Is there a gap in a qubit chain with the moves 001 ↔ 010 and 011 ↔ 101?

Each site of an infinite chain has the states |0⟩, |1⟩, and H = Σhᵢ, where hᵢ acts on 3 consecutive sites as P₁ + P₂ + (1/2)P₃, with orthogonal projectors on
P₁: |001⟩ − |010⟩
P₂: |011⟩ − 2|101⟩
P₃: |100⟩
Bound Δ, the infimum of the positive spectrum over all finite defects and domain walls between zero-energy states.

All bounds are rounded outwards (lower ones down, upper ones up). The percentage width comes from the printed bounds, as does the percentage after “at least”, which is rounded down.

The moves conserve the count N(1). Up to period 3, the repeating patterns on which no term acts are 0 and 1.

Upper bounds. H maps a finite defect in such patterns only to other shapes and positions of it, and any positive level among these is at least Δ (z is the Bloch phase per step, tried at ±1). A search of hundreds of defects for low levels gave these examples:
- …111 000… cannot move. On it H = 1/2.
- …111 0 111… only hops, in steps of 1. On it 5H = 5 − 2z − 2z⁻¹. At z = 1 this is 1/5.
- …000 10011110 111… reaches more than 1000 shapes. Keeping 3, 10, 40, 200, 1000 of them, always adding the narrowest neighbour (widths up to 8, 8, 8, 9, 11), and minimizing ⟨H²⟩/⟨H⟩, which ignores zero modes, gives Δ ≤ 1.52, 0.240, 0.1463, 0.14446, 0.144315.

On 4 sites, h₁+h₂ splits the strings on which it acts into connected classes:
0001 0010 0100: [[1,−1,0], [−1,2,−1], [0,−1,2]]/2, characteristic polynomial 8x³ − 20x² + 12x − 1, eigenvalues 0.0990, 0.777, 1.62
0011 0101: [[7,−9], [−9,13]]/10, characteristic polynomial 10x² − 20x + 1, eigenvalues (10 − 3√10)/10, (10 + 3√10)/10
0110 1001 1010: [[2,0,−4], [0,10,−5], [−4,−5,13]]/10, characteristic polynomial 20x³ − 50x² + 27x − 1, eigenvalues 0.0399, 0.719, 1.74
0111 1011 1101: [[1,−2,0], [−2,5,−2], [0,−2,4]]/5, eigenvalues 0, 3/5, 7/5
1000 (and 1 more with this spectrum): 1/2

On 5 sites, h₁+h₂+h₃ has these lowest classes:
00001 00010 00100 01000: [[1,−1,0,0], [−1,2,−1,0], [0,−1,3,−1], [0,0,−1,2]]/2, characteristic polynomial 16x⁴ − 64x³ + 80x² − 34x + 3, eigenvalues 0.118, 0.653, 1.20, 2.03
00011 00101 00110 01001 01010: [[7,−9,0,0,0], [−9,18,0,−5,0], [0,0,7,0,−9], [0,−5,0,15,−5], [0,0,−9,−5,18]]/10, characteristic polynomial (20x² − 50x + 9)(40x³ − 160x² + 148x − 13), eigenvalues 0.0980, (25 − √445)/20, 1.25, (25 + √445)/20, …
00111 01011 01101 10011 10101: [[7,−9,0,0,0], [−9,15,−4,0,0], [0,−4,10,0,−4], [0,0,0,12,−9], [0,0,−4,−9,21]]/10, characteristic polynomial 2500x⁵ − 16250x⁴ + 35975x³ − 31450x² + 9651x − 432, eigenvalues 0.0535, 0.543, 1.00, 2.17, …
01110 10110 11001 11010: [[2,−4,0,0], [−4,10,0,−4], [0,0,10,−5], [0,−4,−5,13]]/10, characteristic polynomial 100x⁴ − 350x³ + 369x² − 116x + 1, eigenvalues 0.00887, 0.557, 1.11, 1.82
01111 10111 11011 11101: [[1,−2,0,0], [−2,5,−2,0], [0,−2,5,−2], [0,0,−2,4]]/5, characteristic polynomial x(x − 1)(25x² − 50x + 17), eigenvalues 0, (5 − 2√2)/5, 1, (5 + 2√2)/5

A short certificate, checked exactly, is M = 0.1{h₁,h₂} + 0.4{h₂,h₃} + 0.4{h₃,h₄} + 0.1{h₄,h₅} + 0.25{h₁,h₃} + 0.6{h₂,h₄} + 0.15{h₃,h₅} + 0.5{h₁,h₄} + 0.5{h₂,h₅} + {h₁,h₅} + ΣᵢΣ_P aᵢ(P) g(P) Pᵢ ≥ 0, where h = Σg(P) P:
projector | g | a₁, a₂, a₃, a₄, a₅ | g − Σa
P₁ | 1 | 0.06, 0.18, 0.42, 0.2, 0.05 | 0.09
P₂ | 1 | 0.03, 0.2, 0.38, 0.28, 0.02 | 0.09
P₃ | 1/2 | 0.02, 0.12, 0.05, 0.2, 0.02 | 0.09
The anticommutators have total weight 1 at each distance up to 4, as in H², and farther terms commute and have products ≥ 0. So the translates of M add up to at most H² − 0.09H, and Δ ≥ 0.09.

Lower bounds. Let εₘ be the least nonzero level of m consecutive terms with open ends. Terms more than 2 apart commute, so their products are ≥ 0, and ‖h‖ ≤ 1. Squaring the block and adding its translates, as Knabe did, then gives Δ ≥ (mεₘ − 2²)/(m − 2), which no length below makes positive. More flexibly, a semidefinite program makes Σᵢⱼhᵢhⱼ/(m − |i − j|) − γΣhᵢ/m + Y⊗1 − 1⊗Y ≥ 0 on the block, where Y acts on the excited states of m − 1 terms, within each class of strings that they connect. Over all translates Y cancels and only distant products are missing, so H² ≥ γH and Δ ≥ γ.
m | largest matrix | εₘ ≥ | in the class of | unknowns in Y | γ | seconds
3 | 5 | 0.00886 | 01110 | 20 | 0.00266 | 0.03
4 | 9 | 0.00211 | 011110 | 69 | 0.133 | 0.05
5 | 14 | 0.000520 | 0111110 | 224 | 0.1428 | 0.1
6 | 28 | 0.000129 | 01111110 | 755 | 0.14401 | 0.3
7 | 48 | 0.00003 | 011111110 | 2568 | 0.144257 | 3
8 | 90 | 0.000008 | 0111111110 | – | not run | 0.05
9 | 165 | 0.000002 | 01111111110 | – | not run | 0.1

What mattered at m = 6. Each version of that inequality is limited by a worst block state (uncertified), whose products at distance 0, 1, … add up to about the best γ, in units of its energy. With Y = 0 it has 54, 42, 4, <1, ≈0, ≈0% of its energy on successive terms, whereas Y forces equal shares.
version | % of its energy in the leading parts of h | products by distance | γ
Y = 0 | P₂: 51, P₁: 47, P₃: 2 | 0.988, −0.947, −0.215, 0.006, 0.0003, ≈0 | none
no products beyond distance 2 | P₁: 77, P₃: 16, P₂: 7 | 0.922, −0.967, 0.153 | 0.108
full | P₁: 76, P₃: 18, P₂: 6 | 0.911, −0.996, 0.200, 0.021, 0.007, 0.001 | 0.14401

So 0.144257 ≤ Δ ≤ 0.144315, a width of 0.040% of the upper bound. The level ε₉ ≤ 0.000003, with ≈0, ≈0, ≈0, <1, <1, 1, 6, 58, 35% of its energy on successive terms, lies at least 99% below Δ: the ends put it inside the bulk gap.